The dipole moment μ_y of 2-cyclopentenone from energy bounds alone

2-Cyclopentenone, C₅H₆O, has the SMILES O=C1C=CCC1, whose order numbers its heavy atoms. Its heavy atoms are held planar, with these (x, y, z) in Å and their images under x → −x: O1 (0, −2.54, −0.08), C2 (0, −1.33, 0.04), C3 (0, −0.56, 1.31), C4 (0, 0.76, 1.05), C5 (0, 1.08, −0.43), C6 (0, −0.31, −1.11), H on C5 (0.88, 1.68, −0.70), H on C6 (−0.88, −0.48, −1.74). The other hydrogens lie on the outer bisectors, with C–H = 1.09 Å. π means odd in x. Ĥ is the Coulomb Hamiltonian of 6 of its 8 valence π electrons (38 electrons in all are frozen) in 7 orbitals: π₂² π₃² π₄² of Hartree–Fock (RHF) in cc-pVDZ, and the 4 virtual π combinations closest to the STO-3G space. Its rounded integrals define a finite-basis problem, not the continuum one. Energies are in mEh, with totals counted from E(RHF) = −267.704 Eh. The Fock levels are π₂ −544 (32% on H), π₃ −496 (32% on O1), π₄ −377 (42% on C3), π₅ 186 (36% on C4), π₆ 344 (34% on C3), π₇ 562 (49% on H) and π₈ 728 (45% on H). Percentages are uncertified weights of orbitals on atoms (all H together) and, below, of vectors in excitations i → a of the RHF determinant (only the largest are listed).

ψ is the lowest of 490 ¹A′ states (in Cs), and A is the dipole moment μ_y, Σqy over all charges q, about the centre of nuclear charge (in D). Operators are projected on these states. Enclose ⟨A⟩ in ψ from the concavity of the lowest energy of Ĥ + λA, using a sharp floor under the second level and these trial states, found anew at each λ in fixed orbitals: configuration interaction truncated by excitation rank. Bounds are rounded outwards. Widths are taken from the printed bounds; other table entries, intermediate steps and diagnostics use unrounded values.

As exceptions, the worked example's bounds on ⟨A⟩, its δ, each λ* and ratios quoted in the text come from the printed numbers. The Ritz bound U is rounded up, and Temple's L down.

Shell by shell, RHF gives 2.421 (frozen electrons) − 2×1.393 (π₂) + 2×3.222 (π₃) − 2×0.978 (π₄) ≈ 4.12. A's spectrum lies between A₋ = −36.4 and A₊ = 30.6. With ψ as a trial state, the lowest ¹A′ level of Ĥ + λ(A − 4.1) obeys E₀(λ) ≤ E₀(0) + λ(⟨A⟩ − 4.1). So ⟨A⟩ is enclosed by a Ritz bound U ≥ E₀(0) and Temple's L = E − σ²/(β − E) ≤ E₀(±λ), where E and σ are a trial state's mean energy and spread. β is the second level (at λ = 0, 77% π₄ → π₅) rounded down, and is proved by an untimed Cholesky factorization after lifting the lowest state. λ is in mEh per D.

CISDT (255 functions) has U = −47.77. At λ = 10, L = −61.825 − 52.250²/(306 + 61.825) ≈ −69.25, so ⟨A⟩ ≥ 4.1 + (−69.25 + 47.77)/10 ≈ 1.9. At λ = −10, L = −49.198 − 43.707²/(286 + 49.198) ≈ −54.90, so ⟨A⟩ ≤ 4.1 + (−47.77 + 54.90)/10 ≈ 4.9.
λ | E | σ | β | L | ⟨A⟩
−50 | −250.04 | 28.2 | −8 | −253.34 | ≤ 8.3
−20 | −67.87 | 33.4 | 220 | −71.75 | ≤ 5.3
−10 | −49.20 | 43.7 | 286 | −54.90 | ≤ 4.9
−5 | −46.47 | 47.7 | 313 | −52.79 | ≤ 5.2
−2 | −46.78 | 49.5 | 327 | −53.34 | ≤ 6.9
0 | −47.78 | 50.5 | 335 | −54.43 | –
2 | −49.39 | 51.2 | 336 | −56.20 | ≥ −0.2
5 | −52.94 | 52.0 | 326 | −60.08 | ≥ 1.6
10 | −61.82 | 52.3 | 306 | −69.25 | ≥ 1.9
20 | −90.45 | 49.2 | 254 | −97.48 | ≥ 1.6
50 | −267.94 | 30.2 | −41 | −271.97 | ≥ −0.4

Summed over excited states, the uncertified curvature −E₀″(0) is χ = 2×3.96²/384 (77% π₄ → π₅) + 2×2.78²/393 (28% π₃ → π₅) + 2×2.05²/575 (46% π₃ → π₆) + 2×1.28²/846 (36% π₂ → π₇) + … ≈ 0.151. If the uncertainty δ = U − L(0) = 6.66 and χ stayed constant, ±λ would give a width of 2δ/λ + χλ, which is least, 2.8, at λ* = √(13.32/0.151) ≈ 9.4. Of the actual 3.0, rounding aside, about 53% comes from curvature, 37% from the errors of L and the rest from the error of U.

For each trial space, trying round λ in a range set by λ*, the excitation gap and A's spread, and with the width in units of 0.701, the distance from RHF's 4.122 to the uncertified true 3.421:
trial | dimension | ms each | δ | λ* | best λ tried | lower | upper | width
RHF | 1 | <0.1 | 130 | 41 | ±20 | −9 | 19 | 40
CISD | 91 | 0.4 | 7.3 | 9.8 | ±10 | 1.6 | 5.0 | 4.9
CISDT | 255 | 2 | 6.7 | 9.4 | ±10 | 1.9 | 4.9 | 4.3
CISDTQ | 420 | 6 | 0.058 | 0.88 | ±1 | 3.28 | 3.56 | 0.40
CISDTQ5 | 480 | 8 | 0.040 | 0.73 | ±1 | 3.30 | 3.54 | 0.34

From CISDT to CISDTQ5, δ shrinks 170-fold and the width 12-fold. The RHF value, 4.122, is first excluded by CISDTQ, and CISDTQ5 proves that correlation in this space lowers ⟨A⟩ by 0.58 to 0.83 D. ⟨A⟩ is positive, as CISD is the first to prove. Of the uncertified shift, −0.701, changes of occupation (chiefly π₂ −0.020, π₃ −0.033, π₄ −0.065, π₅ +0.072 and π₆ +0.038) supply 0.051. The other −0.752 is off-diagonal, A_pq times the density matrix, with its largest terms from π₄–π₅ (2×3.98×(−0.0497) ≈ −0.40), π₂–π₃ (2×4.58×(−0.0179) ≈ −0.16) and π₂–π₄ (2×3.17×(−0.0137) ≈ −0.087).

Varying O1–C2 (moving its two sides rigidly), with new orbitals but λ kept near its best value above, CISDTQ5 gives:
O1–C2 | RHF value | β − U | δ | λ | lower | upper
1.10 Å | 3.17 | 409 | 0.024 | ±0.5 | 2.71 | 2.88
1.22 Å | 4.12 | 384 | 0.040 | ±1 | 3.30 | 3.54
1.30 Å | 4.77 | 350 | 0.052 | ±1 | 3.67 | 3.95
1.50 Å | 6.21 | 266 | 0.071 | ±1 | 4.39 | 4.79

So ⟨A⟩ rises at each step from 1.10 Å to 1.50 Å.